Enclosing the natural occupation numbers of cis-HCNH

HCNH is a chain H–C–N–H′ with dihedral angle τ (0° is cis), with z pointing from C to N and H in the yz plane on the +y side. It has C–H = 1.11 Å, C–N = 1.22 Å, N–H′ = 1.03 Å, ∠HCN = 134°, ∠H′NC = 122° and τ = 0°. Ĥ is the Coulomb Hamiltonian of 7 electrons (8 more are frozen) in 8 orbitals: 5a′² 6a′² 1a″² 7a′¹ of Hartree–Fock (ROHF) in cc-pVDZ, and the 4 virtual combinations closest to the STO-3G space. Its rounded integrals define a finite-basis problem, not the continuum one. Energies are in mEh, with totals counted from E(ROHF) = −93.398 Eh. The spin-averaged Fock levels are 5a′ −694 (37% on C), 6a′ −491 (80% on N), 1a″ −467 (60% on N), 7a′ −119 (79% on C), 2a″ 283 (60% on C), 8a′ 528 (32% on H′), 9a′ 660 (29% on C) and 10a′ 1014 (53% on C). Percentages are uncertified weights of orbitals on atoms and, below, of vectors in excitations i → a of the ROHF determinant (only the largest are listed).

ψ is the lowest of 1204 ²A′ states (in Cs), and n₁ ≥ … ≥ n₈ are the eigenvalues of its spin-summed one-electron density matrix. Given sharp floors L under its energy and β under the next level, bound them from the energies E and occupations of trial states φ: configuration interaction truncated by excitation rank. Bounds are rounded outwards. Widths are taken from the printed bounds; other table entries, intermediate steps and diagnostics use unrounded values.

As an exception, sums of occupations come from their rounded bounds. The margin (±) from Weyl's inequality is rounded up.

The second ²A′ level (82% 6a′ → 7a′), rounded down, is β = 146. A verified Cholesky factorization of Ĥ − β plus a rank-one term proves that only ψ lies below it (this step needs the whole matrix, and is not timed below). A converged Temple bound gives L ≈ −70.2141. By Eckart, the angle between φ and ψ has sin²θ ≤ (E − L)/(β − L). Half of any orbital's occupation is a probability, sin²α, and no measurement separates two states by more than their angle, so α moves by at most θ. By min–max this holds for each n_k.

CISD lies 3.0380 above L, so θ ≤ arcsin √(3.0380/216.214) ≈ 0.1189. Its n₅ = 0.0585 has α = 0.1718, so ψ's lies between 2 sin²(0.1718 − θ) and 2 sin²(0.1718 + θ), in [0.005, 0.165]. Its n₃ = 1.9422 has α = 1.3999, so ψ's lies between 2 sin²(1.3999 − θ) and 2 sin²(1.3999 + θ), in [1.836, 1.995]. Weyl's inequality with the trace distance gives only n₅ = 0.0585 ± 0.238, which does not even prove it positive. The last column divides by the uncertified true n₅ = 0.0649.
φ | dimension | ms to find φ | E − L | θ ≤ | true θ (uncertified) | n₃ of φ | of ψ | n₅ of φ | of ψ | width/n₅
ROHF | 1 | <0.1 | 70.2 | 0.607 | 0.24 | 2 | [1.350, 2] | 0 | [0, 0.650] | 10
CIS | 20 | 0.2 | 68.4 | 0.598 | 0.23 | 1.9964 | [1.287, 2] | 0.0036 | [0, 0.713] | 11
CISD | 148 | 1 | 3.04 | 0.119 | 0.037 | 1.9422 | [1.836, 1.995] | 0.0585 | [0.005, 0.165] | 2.5
CISDT | 504 | 13 | 1.61 | 0.0865 | 0.025 | 1.9391 | [1.866, 1.985] | 0.0616 | [0.016, 0.135] | 1.8
CISDTQ | 936 | 75 | 0.0542 | 0.0159 | 0.0038 | 1.9360 | [1.924, 1.947] | 0.0648 | [0.054, 0.077] | 0.35
CISDTQ5 | 1154 | 140 | 0.00390 | 0.00425 | 0.00094 | 1.9359 | [1.9328, 1.9389] | 0.0649 | [0.0619, 0.0680] | 0.094

With CISDTQ5's θ ≤ 0.00425:
occupation | φ's natural orbital | in φ | α | in ψ
n₁ | 95% 5a′ | 1.9845 | 1.4827 | [1.9829, 1.9860]
n₂ | 95% 6a′ | 1.9779 | 1.4655 | [1.9760, 1.9797]
n₃ | 100% 1a″ | 1.9359 | 1.3907 | [1.9328, 1.9389]
n₄ | 100% 7a′ | 1.0106 | 0.7907 | [1.002, 1.020]
n₅ | 100% 2a″ | 0.0649 | 0.1811 | [0.0619, 0.0680]
n₆ | 42% 8a′ | 0.0105 | 0.0724 | [0.0092, 0.0118]
n₇ | 55% 10a′ | 0.0088 | 0.0662 | [0.0076, 0.0100]
n₈ | 50% 8a′ | 0.0071 | 0.0595 | [0.0060, 0.0082]

The weak occupations, from n₅ on, add up to [0.084, 0.098], while 7 less the others gives [0.075, 0.107]. Between 0.02 and 1.98, a common rule for choosing active orbitals, lie n₂ to n₅, and provably no others. Lowering L by 0.1 would widen n₅ to [0.050, 0.082], by 1 to [0.025, 0.122] and by 10 to [0, 0.294].

Varying C–N, with new orbitals, CISDTQ5 gives:
C–N | E − L | β − L | θ ≤ | n₃ of φ | of ψ | n₅ of φ | of ψ
1.10 Å | 0.00227 | 257 | 0.00298 | 1.9532 (1a″) | [1.9514, 1.9551] | 0.0478 (2a″) | [0.0459, 0.0497]
1.22 Å | 0.00390 | 216 | 0.00425 | 1.9359 (1a″) | [1.9328, 1.9389] | 0.0649 (2a″) | [0.0619, 0.0680]
1.40 Å | 0.0105 | 171 | 0.00783 | 1.8977 (1a″) | [1.890, 1.905] | 0.1029 (2a″) | [0.096, 0.110]
1.60 Å | 0.0314 | 137 | 0.0152 | 1.8342 (1a″) | [1.817, 1.851] | 0.1662 (2a″) | [0.149, 0.184]
2.00 Å | 0.0493 | 76 | 0.0256 | 1.6022 (1a″) | [1.560, 1.643] | 0.3968 (2a″) | [0.356, 0.439]

So n₅ rises at each step from 1.10 Å to 2.00 Å.